Diamagnetism and the Landau bound combined

(a) A particle in the plane has H = Π² + V, where Π = p − A and ħ = 2m = 1. The field curl A is B = r² + 2, and V = 2r⁴ + 3r². Enclose its lowest energy E₀ over all angular momenta.
(b) As in (a), with B = 3r² + 2.
(c) As in (a), with B = 4r² + 2.

Bounds are rounded outwards (lower ones down, upper ones up). Gaps and percentages come from the rounded numbers as printed.

(a) As [Π₁, Π₂] = iB, Π² − B is a square. By the diamagnetic inequality also Π² ≥ div W − W² for any radial field W, with div W = W′ + W/r. Mixing them in shares θ and 1 − θ gives H ≥ U = V + θB + (1 − θ)(div W − W²).

θ = 1 has U = 2r⁴ + 4r² + 2, and so E₀ ≥ 2.

θ = 0 with W = r²/4 + 17r/8 has
  U = 2r⁴ + 3r² + (−r⁴/16 − 17r³/16 − 289r²/64 + 3r/4 + 17/4) = 31r⁴/16 − 17r³/16 − 97r²/64 + 3r/4 + 17/4
  U − 49/12 = 31r⁴/16 − 17r³/16 − 97r²/64 + 3r/4 + 1/6 = r(r − 3/4)²(31r/16 + 59/32) + (41/256)(r − 1)² + 17r/512 + 5/768 ≥ 0
so E₀ ≥ 49/12 > 4.083.

θ = 1/4 with W = 2r²/5 + 12r/5 has
  U = 2r⁴ + 3r² + (1/4)(r² + 2) + (3/4)(−4r⁴/25 − 48r³/25 − 144r²/25 + 6r/5 + 24/5) = 47r⁴/25 − 36r³/25 − 107r²/100 + 9r/10 + 41/10
  U − 41/10 = 47r⁴/25 − 36r³/25 − 107r²/100 + 9r/10 = r(r − 2/3)²(47r/25 + 1/15) + r(r − 109/120)² + 1957r/43200 ≥ 0
so E₀ ≥ 41/10 = 4.1.

Upper bound. Take A azimuthal, of size r³/4 + r. Radial states see the potential r⁶/16 + 5r⁴/2 + 4r². The state ψ = e^(−ar²/2) has ⟨rⁿ⁺²⟩/⟨rⁿ⟩ = (n + 2)/(2a), and kinetic energy a. So ⟨H⟩ = a + 3/(8a³) + 5/a² + 4/a, which has a minimum near a = 2.78, and a = 3 gives E₀ ≤ 3 + 1/72 + 5/9 + 4/3 = 353/72 < 4.903.

So 4.100 ≤ E₀ ≤ 4.903, a gap of 25% of ⟨Π²⟩ (3.27). Numerically (uncertified) E₀ ≈ 4.8656. On the same scale the lower bounds 2.000, 4.083 and 4.100 miss it by 88%, 24% and 23%, and the upper by 1.1%.

(b) θ = 1 has U = 2r⁴ + 6r² + 2, and so E₀ ≥ 2.

θ = 0 with W = r²/6 + 13r/6 has
  U = 2r⁴ + 3r² + (−r⁴/36 − 13r³/18 − 169r²/36 + r/2 + 13/3) = 71r⁴/36 − 13r³/18 − 61r²/36 + r/2 + 13/3
  U − 4 = 71r⁴/36 − 13r³/18 − 61r²/36 + r/2 + 1/3 = (r − 3/4)²(71r²/36 + 161r/72 + 317/576) + 13r/192 + 73/3072 ≥ 0
so E₀ ≥ 4.

θ = 1/3 with W = r²/4 + 11r/4 has
  U = 2r⁴ + 3r² + (1/3)(3r² + 2) + (2/3)(−r⁴/16 − 11r³/8 − 121r²/16 + 3r/4 + 11/2) = 47r⁴/24 − 11r³/12 − 25r²/24 + r/2 + 13/3
  U − 17/4 = 47r⁴/24 − 11r³/12 − 25r²/24 + r/2 + 1/12 = (r − 2/3)²(47r²/24 + 27r/16 + 3/16) + r³/144 + 65r²/432 ≥ 0
so E₀ ≥ 17/4 = 4.25.

Upper bound. Take A azimuthal, of size 3r³/4 + r. Radial states see the potential 9r⁶/16 + 7r⁴/2 + 4r². The state ψ = e^(−ar²/2) has ⟨rⁿ⁺²⟩/⟨rⁿ⟩ = (n + 2)/(2a), and kinetic energy a. So ⟨H⟩ = a + 27/(8a³) + 7/a² + 4/a, which has a minimum near a = 3.10, and a = 3 gives E₀ ≤ 3 + 1/8 + 7/9 + 4/3 = 377/72 < 5.24.

So 4.25 ≤ E₀ ≤ 5.24, a gap of 26% of ⟨Π²⟩ (3.80). Numerically (uncertified) E₀ ≈ 5.198. On the same scale the lower bounds 2.00, 4.00 and 4.25 miss it by 84%, 32% and 25%, and the upper by 1.1%.

(c) θ = 1 has U = 2r⁴ + 7r² + 2, and so E₀ ≥ 2.

θ = 0 with W = r²/5 + 11r/5 has
  U = 2r⁴ + 3r² + (−r⁴/25 − 22r³/25 − 121r²/25 + 3r/5 + 22/5) = 49r⁴/25 − 22r³/25 − 46r²/25 + 3r/5 + 22/5
  U − 101/25 = r(r − 4/5)²(49r/25 + 282/125) + (322/625)(r − 5/6)² + 139r/9375 + 1/450 ≥ 0
so E₀ ≥ 101/25 = 4.04.

θ = 1/3 with W = 2r²/5 + 14r/5 has
  U = 2r⁴ + 3r² + (1/3)(4r² + 2) + (2/3)(−4r⁴/25 − 56r³/25 − 196r²/25 + 6r/5 + 28/5) = 142r⁴/75 − 112r³/75 − 67r²/75 + 4r/5 + 22/5
  U − 35/8 = r(r − 3/4)²(142r/75 + 101/75) + 37r²/600 + 17r/400 + 1/40 ≥ 0
so E₀ ≥ 35/8 > 4.37.

Upper bound. Take A azimuthal, of size r³ + r. Radial states see the potential r⁶ + 4r⁴ + 4r². The state ψ = e^(−ar²/2) has ⟨rⁿ⁺²⟩/⟨rⁿ⟩ = (n + 2)/(2a), and kinetic energy a. So ⟨H⟩ = a + 6/a³ + 8/a² + 4/a, which has a minimum near a = 3.26, and a = 7/2 gives E₀ ≤ 7/2 + 48/343 + 32/49 + 8/7 = 3729/686 < 5.44.

So 4.37 ≤ E₀ ≤ 5.44, a gap of 26% of ⟨Π²⟩ (4.05). Numerically (uncertified) E₀ ≈ 5.368. On the same scale the lower bounds 2.00, 4.04 and 4.37 miss it by 83%, 33% and 25%, and the upper by 1.8%.